Stretching zero-point energy of ethyl formate

Consider the 6 bonds to hydrogen of ethyl formate (SMILES CCOC=O), with the dihedrals O–C–O–C near 0° and C–C–O–C near 180°, leaving out all other motion: 1 is C–H (1.111 Å, a = 1.94 Å⁻¹); 2 and 3 are C–H (1.102 Å, a = 1.96 Å⁻¹); 4 and 5 are C–H (1.101 Å, a = 1.93 Å⁻¹); 6 is C–H (1.101 Å, a = 1.92 Å⁻¹). With Δrᵢ a bond's extension and aᵢ its Morse parameter, let xᵢ = aᵢΔrᵢ ∈ ℝ, pᵢ = −i∂/∂xᵢ and yᵢ = 1 − exp(−xᵢ). Wilson's kinetic matrix and B3LYP/def2-SVP force constants, rounded and without couplings under 0.4%, give symmetric matrices g and f. In cm⁻¹, H = p·gp + y·fy, with

p·gp = 68.2p₁² + 69.7(p₂² + p₃²) + 67.5(p₄² + p₅²) + 66.8p₆² − 3.1p₂p₃ − 3.3(p₄p₅ + p₄p₆ + p₅p₆),
y·fy = 33900y₁² + 34200(y₂² + y₃²) + 35900(y₄² + y₅²) + 36300y₆² + 590y₂y₃ + 310y₄y₅.

Bound its lowest eigenvalue E. All claims are about this model, not about experiment.

Bounds, including any figure marked "at least", are rounded outwards (lower ones down, upper ones up); within lower bounds, ε and d·η/2 are rounded up, and the bonds' energies down. The percentages below come from the printed numbers.

Uncoupled, each bond would be a Morse oscillator with energy √(gᵢᵢfᵢᵢ) − gᵢᵢ/4, in all 1503.4696 + 2·1526.5115 + 2·1539.8042 + 1540.4898 = 9176.5908. Since |2gᵢⱼpᵢpⱼ| ≤ ε(gᵢᵢpᵢ² + gⱼⱼpⱼ²) for ε = |gᵢⱼ|/√(gᵢᵢgⱼⱼ), and likewise for f, paying for the cross terms leaves the shares (1, 0.977, 0.977, 0.95, 0.95, 0.95) of the gᵢᵢ and (1, 0.991, 0.991, 0.995, 0.995, 1) of the fᵢᵢ. So E ≥ 1503.46 + 2·1502.17 + 2·1497.43 + 1501.89 = 9004.55, and with one quantum in bond 4 the next level is at least 11903.23.

Completing a square with any vector field F(x) gives p·gp ≥ div F − F·g⁻¹F. Take F = N(y − η) for a matrix N with diagonal d, so that div F = Σdᵢ(1 − yᵢ), and put η = f⁻¹d/2. What remains is a quadratic form, and

E ≥ tr N − d·η/2 whenever f − Nᵀg⁻¹N ⪰ 0.

For N = diag(1520.5, 1533.2, 1533.2, 1521.3, 1521.3, 1518.4) that matrix has the pivots 0.876, 457, 3.87, 1570, 1250, 4.19, and E ≥ 9147.9 − 99.10. The choice N = √(gf) makes the matrix vanish. Its trace is half the sum of the harmonic frequencies 3040.7, 3041.0, 3066.5, 3108.5, 3144.4, 3154.5, which before their rounding is at least 9277.7715. It has d = (1520.52, 1543.75, 1543.75, 1556.40, 1556.40, 1556.95) and η = (0.0224, 0.0224, 0.0224, 0.0216, 0.0216, 0.0214), whose unrounded values give d·η/2 ≤ 101.8814.

From above, take the product of exp(−bᵢ(1 − mᵢ)xᵢ + bᵢyᵢ), with b = (22.3, 22.15, 22.15, 23.06, 23.06, 23.31) and means ⟨y⟩ = m = (0.0224, 0.0224, 0.0224, 0.0216, 0.0216, 0.0214). Its energy is 4537.49 (kinetic) + 4537.65 (variances) + 101.89 (m·fm). Ritz's method multiplies it by polynomials in y. Each distance below is to the best opposite bound, 9175.898762 or 9175.898764, relative to the anharmonic correction 101.8814.

method | bound | distance | time
N diagonal | ≥ 9048.80 | 125% | 60 ms
N on bonds that meet (14 entries) | ≥ 9175.8901 | 0.0085% | 30 ms
N full (36 entries) | ≥ 9175.8901 | 0.0085% | 10 ms
degree 0 (1 function) | ≤ 9177.1 | 1.2% | 40 ms
degree 2 (28 functions) | ≤ 9175.916 | 0.017% | 50 ms
degree 4 (210 functions) | ≤ 9175.898787 | 2.5×10⁻⁵% | 50 ms
degree 6 (924 functions) | ≤ 9175.898764 | 2.0×10⁻⁶% | 50 ms

Temple's inequality, with the variance 0.001557 at degree 6 and the next level's bound 11903.23, gives E ≥ 9175.898762. That beats the full N. So 9175.898762 ≤ E ≤ 9175.898764 for ethyl formate, and the uncoupled value is too high by at least 0.69.

Forcing some entries of N to zero, and maximizing its trace again, shows what the 5 kinds of pair with the largest |NᵢⱼNⱼᵢ| are worth; the loss is the fall in the lower bound. Couplings are relative to the geometric mean of the diagonal, and the correlation of the y's is the Ritz state's.

pairs | bonds | in g | in f | correlation | loss
(4,6) (5,6) | C–H, C–H | −0.025 | 0 | −0.012 | 53
(4,5) | C–H, C–H | −0.024 | 0.004 | −0.014 | 31
(2,3) | C–H, C–H | −0.022 | 0.009 | −0.015 | 21
(1,2) (1,3) | C–H, C–H | 0 | 0 | 0.000 | <0.3
(1,4) (1,5) | C–H, C–H | 0 | 0 | 0.000 | <0.3

For other masses, recalculate the full N, and the Ritz value at degree 6 with b and m adapted to the new g. A deuteron on bond 1 makes g₁₁ = 36.75 and 8779.3983 ≤ E ≤ 8779.4070. A deuteron on bond 2 makes g₂₂ = 37.6 and 8773.7575 ≤ E ≤ 8773.7666. A deuteron on bond 4 makes g₄₄ = 36.37 and 8769.3382 ≤ E ≤ 8769.3480. A deuteron on bond 6 makes g₆₆ = 35.99 and 8769.1262 ≤ E ≤ 8769.1360. In this model deuterium therefore prefers bond 6 (C–H), by at least 0.20 cm⁻¹.

Gaps and ratios use the printed bounds unless stated. Intermediate decimals and uncertified values are each rounded from full precision. The final lower bound is from Temple's inequality.